Squares of differential operators for a position-dependent mass

(a) On the line, with p = −i d/dx, let H = px²p + p² + x⁴ + 2x². Enclose E₀, the infimum of ⟨H⟩.
(b) As in (a), with H = px²p + p² + 2x⁴ + 2x².

Bounds are rounded outwards (lower ones down, upper ones up). Gaps and percentages come from the rounded numbers as printed.

(a) H is real, so take ψ real. Products are reduced by parts: ∫fψψ′ = −½∫f′ψ².

The squares
  ‖x²ψ − (1/6)ψ‖² = ⟨x⁴ − (1/3)x² + 1/36⟩
  ‖xψ′‖² = ⟨px²p⟩
  ‖ψ′ + (3/2)xψ‖² = ⟨p² + (9/4)x² − 3/2⟩
  (1/12)‖xψ‖² = ⟨(1/12)x²⟩
add up to ⟨H − 53/36⟩, so E₀ ≥ 53/36 > 1.472.

Mixing xψ′ into the squares does better:
  ‖x²ψ + xψ′ + (1/4)ψ‖² = ⟨px²p + x⁴ − (5/2)x² − 3/16⟩
  ‖ψ′ + (21/10)xψ‖² = ⟨p² + (441/100)x² − 21/10⟩
  (9/100)‖xψ‖² = ⟨(9/100)x²⟩
These add up to ⟨H − 183/80⟩, so E₀ ≥ 183/80 > 2.287.

The state e^(−x²) has ⟨px²p⟩ = 3/4, ⟨p²⟩ = 1, ⟨x⁴⟩ = 3/16 and ⟨x²⟩ = 1/4, so E₀ ≤ 3/4 + 1 + 3/16 + 1/2 = 39/16 < 2.438.

So 2.287 ≤ E₀ ≤ 2.438, a gap of 7.9% of the height above the least value of H's Weyl symbol (1.91). Numerically (uncertified) E₀ ≈ 2.4061. On the same scale the lower bounds 1.472 and 2.287 miss it by 49% and 6.2%, and the upper by 1.7%.

(b) The squares
  2‖x²ψ − (3/16)ψ‖² = ⟨2x⁴ − (3/4)x² + 9/128⟩
  ‖xψ′‖² = ⟨px²p⟩
  ‖ψ′ + (13/8)xψ‖² = ⟨p² + (169/64)x² − 13/8⟩
  (7/64)‖xψ‖² = ⟨(7/64)x²⟩
add up to ⟨H − 199/128⟩, so E₀ ≥ 199/128 > 1.554.

Mixing xψ′ into the squares does better:
  2‖x²ψ + (2/3)xψ′ + (1/8)ψ‖² = ⟨(8/9)px²p + 2x⁴ − (7/2)x² − 13/96⟩
  (1/9)‖xψ′ + (3/4)ψ‖² = ⟨(1/9)px²p − 1/48⟩
  ‖ψ′ + (7/3)xψ‖² = ⟨p² + (49/9)x² − 7/3⟩
  (1/18)‖xψ‖² = ⟨(1/18)x²⟩
These add up to ⟨H − 239/96⟩, so E₀ ≥ 239/96 > 2.489.

The state e^(−x²) has ⟨px²p⟩ = 3/4, ⟨p²⟩ = 1, ⟨x⁴⟩ = 3/16 and ⟨x²⟩ = 1/4, so E₀ ≤ 3/4 + 1 + 3/8 + 1/2 = 21/8 = 2.625.

So 2.489 ≤ E₀ ≤ 2.625, a gap of 6.5% of the height above the least value of H's Weyl symbol (2.10). Numerically (uncertified) E₀ ≈ 2.5986. On the same scale the lower bounds 1.554 and 2.489 miss it by 50% and 5.2%, and the upper by 1.3%.